Ground-state bootstrap of a loop of four Josephson junctions

Superconducting islands 1, 2 and 3 and the ground, 0, are joined by the junctions 1–0 (two pairs at a time), 1–2, 2–3 (area 0.75, flux phase π) and 3–0. A junction of the default area, 1, has capacitance C and Josephson energy 0.5, in units of e²/2C. H = 4nᵀc⁻¹n + V, where c is the capacitance matrix in units of C, nⱼ = −i ∂/∂φⱼ counts Cooper pairs, with no cut-off, and
  V = −0.5 cos φ₃ − 0.5 cos 2φ₁ − 0.5 cos(φ₁ − φ₂) + 0.375 cos(φ₂ − φ₃).
Bound the ground energy E₀ on both sides.

Bounds, including derived ones, are rounded outwards (lower ones down, upper ones up). Gaps and growth factors come from the printed numbers.

Here c = [2, −1, 0; −1, 1.75, −0.75; 0, −0.75, 1.75], so the charging energy is (40n₁² + 56n₁n₂ + 24n₁n₃ + 56n₂² + 48n₂n₃ + 40n₃²)/13. The ground state is invariant under (φ₁, φ₂, φ₃) → (−φ₁, −φ₂, −φ₃). For an angle θ, write i[H, θ] = 2κm with [θ, m] = i, and V′ = i[m, V]. The stationarity of m sin tθ is the recursion 2κt⟨m cos tθ m⟩ = ⟨V′ sin tθ⟩ − ½κt³⟨cos tθ⟩. For instance, at t = 1:
  θ = 2φ₁: κ = 160/13, m = 0.5n₁ + 0.35n₂ + 0.15n₃, V′ = 0.075 sin φ₃ + 0.5 sin 2φ₁ + 0.075 sin(φ₁ − φ₂) − 0.075 sin(φ₂ − φ₃)
    ⟨m cos θ m⟩ = (260 − 6400⟨cos 2φ₁⟩ + 39⟨cos(φ₁ + φ₂)⟩ − 39⟨cos(2φ₁ + φ₃)⟩ + 39⟨cos(2φ₁ − φ₃)⟩ − 260⟨cos 4φ₁⟩ − 39⟨cos(3φ₁ − φ₂)⟩ + 39⟨cos(2φ₁ + φ₂ − φ₃)⟩ − 39⟨cos(2φ₁ − φ₂ + φ₃)⟩)/25600
  θ = φ₁ − φ₂: κ = 40/13, m = 0.3n₁ − 0.7n₂ − 0.3n₃, V′ = −0.15 sin φ₃ + 0.3 sin 2φ₁ + 0.5 sin(φ₁ − φ₂) + 0.15 sin(φ₂ − φ₃)
    ⟨m cos θ m⟩ = (130 + 78⟨cos(φ₁ + φ₂)⟩ − 39⟨cos(φ₁ − φ₃)⟩ − 800⟨cos(φ₁ − φ₂)⟩ + 39⟨cos(φ₁ − φ₂ + φ₃)⟩ − 39⟨cos(φ₁ − φ₂ − φ₃)⟩ − 78⟨cos(3φ₁ − φ₂)⟩ − 130⟨cos(2φ₁ − 2φ₂)⟩ + 39⟨cos(φ₁ − 2φ₂ + φ₃)⟩)/3200

For a real periodic F, H is the local energy ε = (H exp F)/exp F plus a positive form in the operators ∂ⱼ − ∂ⱼF. Take
  F = 0.15 cos φ₃ + 0.04 cos 2φ₁ + 0.15 cos(φ₁ − φ₂) − 0.1 cos(φ₂ − φ₃)
  ∂₁F = −0.08 sin 2φ₁ − 0.15 sin(φ₁ − φ₂)
  ∂₂F = 0.15 sin(φ₁ − φ₂) + 0.1 sin(φ₂ − φ₃)
  ∂₃F = −0.15 sin φ₃ − 0.1 sin(φ₂ − φ₃)
  ε = (−1268 + 240 cos φ₂ − 500 cos φ₃ − 100 cos 2φ₁ − 144 cos(φ₁ + φ₂) + 240 cos(φ₁ − φ₃) − 500 cos(φ₁ − φ₂) + 75 cos(φ₂ − φ₃) + 450 cos 2φ₃ + 144 cos(2φ₁ + φ₃) − 144 cos(2φ₁ − φ₃) − 270 cos(φ₁ − φ₂ + φ₃) + 270 cos(φ₁ − φ₂ − φ₃) − 240 cos(φ₂ − 2φ₃) + 128 cos 4φ₁ + 144 cos(3φ₁ − φ₂) − 128 cos(2φ₁ + φ₂ − φ₃) + 128 cos(2φ₁ − φ₂ + φ₃) + 450 cos(2φ₁ − 2φ₂) − 240 cos(φ₁ − 2φ₂ + φ₃) + 240 cos(2φ₂ − 2φ₃))/13000
A sum of squares proves ε ≥ −0.26, so E₀ ≥ −0.26.

At level L, an operator O combines products of up to L of V's exponentials, and of up to L − 1 with one nⱼ. Every state has ⟨O†O⟩ ≥ 0, and the ground state is stationary and has ⟨O†[H, O]⟩ ≥ 0 too. The least and greatest ⟨H⟩ that they allow bound E₀, by exactly checked semidefinite duals. The gap is from the lower bound to the best trial energy, relative to the energy gained from V, −E₀ ≈ 0.110.

L | operators | lower, from ⟨O†O⟩ alone | lower | upper | gap | seconds
1 | 12 | −0.2568 | −0.1350 | none | 0.23 | 0.1
2 | 68 | −0.11062 | −0.10983 | 3.6478 | 0.0012 | 19

Trial states give E₀ ≤ −0.0507 (a product state) and E₀ ≤ −0.10970 (all |nⱼ| ≤ 9). The bootstrap's upper bound can't pass about 0.84, the ground energy with n shifted by (1/3, 1/3, −1/3), whose commutators are the same. With constraints left out at level 2:

restriction | lower | distance from the best trial energy grows by
no product of two exponentials | −0.1124 | ×21
no new operator uses φ₁ − φ₂ | −0.1129 | ×25
no new operator uses φ₂ − φ₃ | −0.1118 | ×16

The constraints bound other means too. The last two columns are uncertified.

mean of | certified at level 2, with ⟨H⟩ ≤ the trial energy | an optimum of ⟨O†O⟩ ≥ 0 at level 1 | product state
cos 2φ₁ | [0.04052, 0.04105] | 0.14 | 0.041
cos(φ₁ − φ₂) | [0.1583, 0.1619] | 0.31 | 0 within 10⁻⁴
cos(φ₂ − φ₃) | [−0.1032, −0.1006] | −0.26 | −0.0023
cos φ₃ | [0.1583, 0.1619] | 0.31 | 0.16

O = −sin φ₃ − sin(φ₁ − φ₂) + 0.1 sin(φ₂ − φ₃) has zero mean, ⟨O[H, O]⟩ ≤ 3.075 and ⟨O²⟩ ≥ 0.98, so E₁ − E₀ ≤ 3.138 (diagonalization gives 2.769).